A two-dimensional donor in a magnetic field B = 2

With a fixed charge and no spin, H = ½(p + A)² − 1/r, with A = (−y, x), in effective atomic units. Enclose E, the lowest level with L_z = m = −1, in the 2D continuum.

Bounds, including intermediate ones, are rounded outwards (lower ones down, upper ones up), and each ε up to which W ≥ 0 is proved is rounded down. Gaps and percentages come from the printed numbers.

In this sector H = H₀ − 1/r with H₀ = ½p² + ½r² − 1. Its transverse frequency is 1. Its spectrum in the sector starts at E₀ = 2·1 − 1 = 1.

Dropping the diamagnetic term leaves the Coulomb level n = 3/2, so E ≥ −2/9 − 1. By the diamagnetic inequality, E ≥ −2. The tangent ½r² ≥ 0.7999 − 0.32/r² turns |m| = 1 into 0.6 and n into 1.1, so E ≥ −0.6134. Giving 0.205p² to the attraction puts its level n = 3/2 at −(2/9)/0.41. Then H₀ − 0.205p² starts at 2·√0.59 − 1 ≥ 0.5362. Together, E ≥ −0.0059. From above, the trial function r e^(−λr) with n = 3/2 has ⟨H⟩ = 0.5λ² − (2/3)λ − 1 + 2.5/λ², and λ = 1.7 gives E ≤ 0.1768.

To prove E ≥ ε, show that H − ε has no negative eigenvalue. For a share t of the kinetic energy, write H − ε = [t(p² + λ²)/2 − 1/r] + W. The bracket is diagonal in the Sturmians, which are Coulomb functions with the common exponent λ and ⟨1/r⟩ = 1. Its entries are tλn − 1, with n = radial nodes + |m| + ½, so only the first few are negative. If W ≥ 0, then W ≥ WP(PWP)⁻¹PW for any projector P (Aronszajn), and with P on a few Sturmians that leaves a finite matrix. For one function φ, with w = ⟨s, Wφ⟩ on each Sturmian s, the determinant changes sign, so that one negative eigenvalue is lifted, if ⟨φ, Wφ⟩ + Σw²/(tλn − 1) < 0. Sturmians left out of a table have w = 0.

Take t = 0.3114, λ = 2 and ε = 0.0366. Then H₀ − 0.1557p² starts at 2·√0.6886 − 1 ≥ 0.65963. That is at least ε + tλ²/2 = 0.6594, so W ≥ 0. For the single Sturmian φ with n = 3/2,
  Wφ = [2.0658/r − 3.0366 + ½r²]φ.
The table has each operator's element between s and φ at λ = 1. By scaling, w is their sum with the weights −3.0366/2 = −1.5183 and 0.5/2³ = 0.0625, plus 2.0658 for s = φ.
s (n) | overlap | r² | w | tλn − 1 | w²/(tλn − 1)
3/2 | 3/2 | 15/2 | 0.25710 | −0.0658 | −1.0046
5/2 | −√3/2 | −15√3/2 | 0.50299 | 0.557 | 0.45422
7/2 | 0 | 15√6/4 | 0.57410 | 1.1798 | 0.27936
9/2 | 0 | −3√10/4 | −0.14823 | 1.8026 | 0.012189
The last column and ⟨φ, Wφ⟩ = 0.25710 add up to −0.0017 < 0. That lifts the bracket's only negative entry, so E ≥ 0.0366.

Now P takes all Sturmians with n ≤ N. The upper bound is Rayleigh–Ritz's in the same shells, with its own λ, and both are checked in interval arithmetic.
N | functions | λ | t | lower | upper | gap/binding | seconds, given λ
3/2 | 1 | 2 | 0.3114 | 0.036 | 0.18 | 0.15 | 0.03
5/2 | 2 | 2.8 | 0.1935 | 0.0375 | 0.066 | 0.030 | 0.03
7/2 | 3 | 3.5 | 0.1343 | 0.0382 | 0.0467 | 0.0089 | 0.04
11/2 | 5 | 3.5 | 0.1341 | 0.03951 | 0.03992 | 4.3e-4 | 0.04
15/2 | 7 | 3.5 | 0.1341 | 0.039595 | 0.039641 | 4.8e-5 | 0.04
21/2 | 10 | 4 | 0.1063 | 0.0396256 | 0.03962963 | 4.2e-6 | 0.04
29/2 | 14 | 5 | 0.071 | 0.0396294521 | 0.0396294538 | 1.8e-9 | 0.03
The binding energy obeys 0.9603705462 ≤ E₀ − E ≤ 0.9603705479, and relative gaps use its lower end. The earlier lower bounds fall short of the best upper one by 131% (free atom), 212% (diamagnetic inequality), 68% (tangent), 4.7% (shared kinetic energy) and 0.32% (one-function projection).

At N = 15/2 and λ = 3.5, a small t leaves more Sturmians with tλn < 1, and a large t makes W ≥ 0 fail sooner:
t | 1/(tλ) | W ≥ 0 is proved up to ε = | lower
0.01 | 28.6 | 0.9287 | none found
0.03 | 9.52 | 0.7860 | none found
0.07 | 4.08 | 0.4999 | 0.0384
0.1341 | 2.13 | 0.0397 | 0.039595
0.26 | 1.10 | −0.8721 | −0.873

The best Ritz function's moments (uncertified), with the first trial's in brackets, are ⟨1/r⟩ ≈ 1.04 (1.13) and ⟨r²⟩ ≈ 1.56 (1.73).

Other levels, bounded the same way:
sector | level | lower | upper | level − E ≥ | ≤
m = 0 | 1 | −1.83621 | −1.83620 | −1.87584 | −1.87582
m = −2 | 1 | 0.31161 | 0.31164 | 0.27198 | 0.27202
m = −3 | 1 | 0.43461 | 0.43463 | 0.39498 | 0.39501

The sector's lowest level of H + gr² is concave in g, and its slope is the mean ⟨r²⟩. So the chords between lower bounds at ±g and E ≤ 0.0396294538 enclose that mean.
g | lower at g | lower at −g | mean ≥ | ≤
0.1 | 0.1896054785 | −0.1239695499 | 1.49 | 1.64
0.01 | 0.0551783033 | 0.0239458492 | 1.554 | 1.569
0.002 | 0.0427498834 | 0.0365036312 | 1.5602 | 1.5630
The magnetic moment is −dE/dB = 0.5 − ½⟨r²⟩, so it lies between −0.2815 and −0.2801.